Spectral gap of a quantum graph with 13 vertices and 20 wires

The wires are AD, CE, DM, EH, EJ, FG, FH, GK, KL of length 1; BC, CF, IJ, IK of length 2; AB, AG, AJ, AL, BD, HI, HL of length 4. The Hamiltonian is −d²/dx², with ψ continuous and outgoing slopes that add up to zero at each vertex, so λ₁ = 0. Bound the gap λ₂. Does deleting a wire raise it or lower it?

Bounds are rounded outwards (lower ones down, upper ones up). Percentages and ratios come from the printed bounds.

Cutting DM disconnects the graph, so rearrangement compares it only with an interval of the same length 45 (Nicaise): λ₂ ≥ π²/2025 ≥ 0.00487.

From above, take ψ linear on each wire, with A = 7, B = 9, C = −1, D = 11, E = −4, F = −5, G = −4, H = −7, I = −8, J = −4, K = −6, L = −5, M = 12.

wire | ℓ | ∫ψ′² | ∫ψ | ∫ψ²
AB | 4 | 1 | 32 | 772/3
AD | 1 | 16 | 9 | 247/3
AG | 4 | 121/4 | 6 | 148/3
AJ | 4 | 121/4 | 6 | 148/3
AL | 4 | 36 | 4 | 52
BC | 2 | 50 | 8 | 146/3
BD | 4 | 1 | 40 | 1204/3
CE | 1 | 9 | −5/2 | 7
CF | 2 | 8 | −6 | 62/3
DM | 1 | 1 | 23/2 | 397/3
EH | 1 | 9 | −11/2 | 31
EJ | 1 | 0 | −4 | 16
FG | 1 | 1 | −9/2 | 61/3
FH | 1 | 4 | −6 | 109/3
GK | 1 | 4 | −5 | 76/3
HI | 4 | 1/4 | −30 | 676/3
HL | 4 | 1 | −24 | 436/3
IJ | 2 | 8 | −12 | 224/3
IK | 2 | 2 | −14 | 296/3
KL | 1 | 1 | −11/2 | 91/3
all | 45 | 851/4 | −5/2 | 5411/3

With its mean removed, λ₂ ≤ (851/4)/(5411/3 − (−5/2)²/45) = 7659/64927 ≤ 0.1180.

On all such functions, ∫ψ′² − 0.117∫ψ² has the diagonal (1.337, 0.61, 1.805, 2.016, 2.883, 2.344, 2.016, 2.11, 0.938, 1.477, 2.344, 1.149, 0.961) and the off-diagonals −1.0195 for ℓ = 1, −0.539 for ℓ = 2 and −0.328 for ℓ = 4. Of its pivots 1.34, 0.530, 1.26, 0.332, 1.37, 1.45, −0.761, 6.75, 0.922, 2.71, 1.81, 0.978, 0.0013, one is negative, so these functions' gap exceeds 0.117. The rest of a general ψ vanishes at the vertices, adds its energy without a cross term, and costs at least π²/16. By Cauchy–Schwarz, 1/λ₂ ≤ 1/0.117 + 16/π², so λ₂ ≥ 0.09834. Dividing the wires into equal elements, the same two arguments give:

length | nodes | lower | upper | width/upper | time
1 | 38 | 0.1056 | 0.1069 | 1.2% | 3 ms
1/2 | 83 | 0.10581 | 0.10611 | 0.28% | 8 ms
1/4 | 173 | 0.105857 | 0.105929 | 0.068% | 30 ms
1/8 | 353 | 0.105867 | 0.105885 | 0.017% | 80 ms

On a wire of length ℓ, a solution of energy k² is fixed by its end values, which allows an exact count. The number of levels below k² is Σ⌊kℓ/π⌋ plus the number of negative Gaussian pivots of the vertex matrix with diagonal Σ cot kℓ and off-diagonals −1/sin kℓ.

Here every kℓ is below π, so only the pivots count.

k | pivots, A to M | count
0.32537 | 4.07, 1.60, 3.89, 0.775, 3.38, 3.21, −12.5, 10.4, 2.80, 7.54, 5.52, 3.00, 0.00024 | 1
0.32538 | 4.07, 1.60, 3.89, 0.774, 3.38, 3.21, −12.6, 10.4, 2.80, 7.54, 5.52, 3.00, −9.2×10⁻⁵ | 2

The count alone gives 0.1058656 ≤ λ₂ ≤ 0.1058722, and its lower bound is 22 times the first one. The elements' best lower bound is sharper, so in all 0.105867 ≤ λ₂ ≤ 0.1058722.

Deleting a wire removes both a connection and some length. The same count is repeated for each wire that lies on a loop.

deleted | trial ψ at its vertices | new λ₂ ≥ | new λ₂ ≤ | change of midpoint
AL | 7, −5 | 0.085162 | 0.085163 | −20%
AG | 7, −4 | 0.088833 | 0.088835 | −16%
AJ | 7, −4 | 0.087664 | 0.087666 | −17%
BC | 9, −1 | 0.060109 | 0.060110 | −43%
AD | 7, 11 | 0.059613 | 0.059614 | −44%
CF | −1, −5 | 0.099811 | 0.099812 | −5.7%
IJ | −8, −4 | 0.099488 | 0.099489 | −6.0%
CE | −1, −4 | 0.090152 | 0.090153 | −15%
EH | −4, −7 | 0.097838 | 0.097839 | −7.6%
AB | 7, 9 | 0.12337 | 0.12338 | +17%
BD | 9, 11 | 0.13040 | 0.13041 | +23%
FH | −5, −7 | 0.10295 | 0.10296 | −2.8%
GK | −4, −6 | 0.10046 | 0.10047 | −5.1%
HL | −7, −5 | 0.11294 | 0.11295 | +6.7%
IK | −8, −6 | 0.10659 | 0.10660 | +0.69%
FG | −5, −4 | 0.10523 | 0.10524 | −0.60%
HI | −7, −8 | 0.11940 | 0.11941 | +13%
KL | −6, −5 | 0.10335 | 0.10336 | −2.4%
EJ | −4, −4 | 0.10671 | 0.10672 | +0.80%

Among these, the largest rise is 23%, for BD, and the largest fall is 44%, for AD.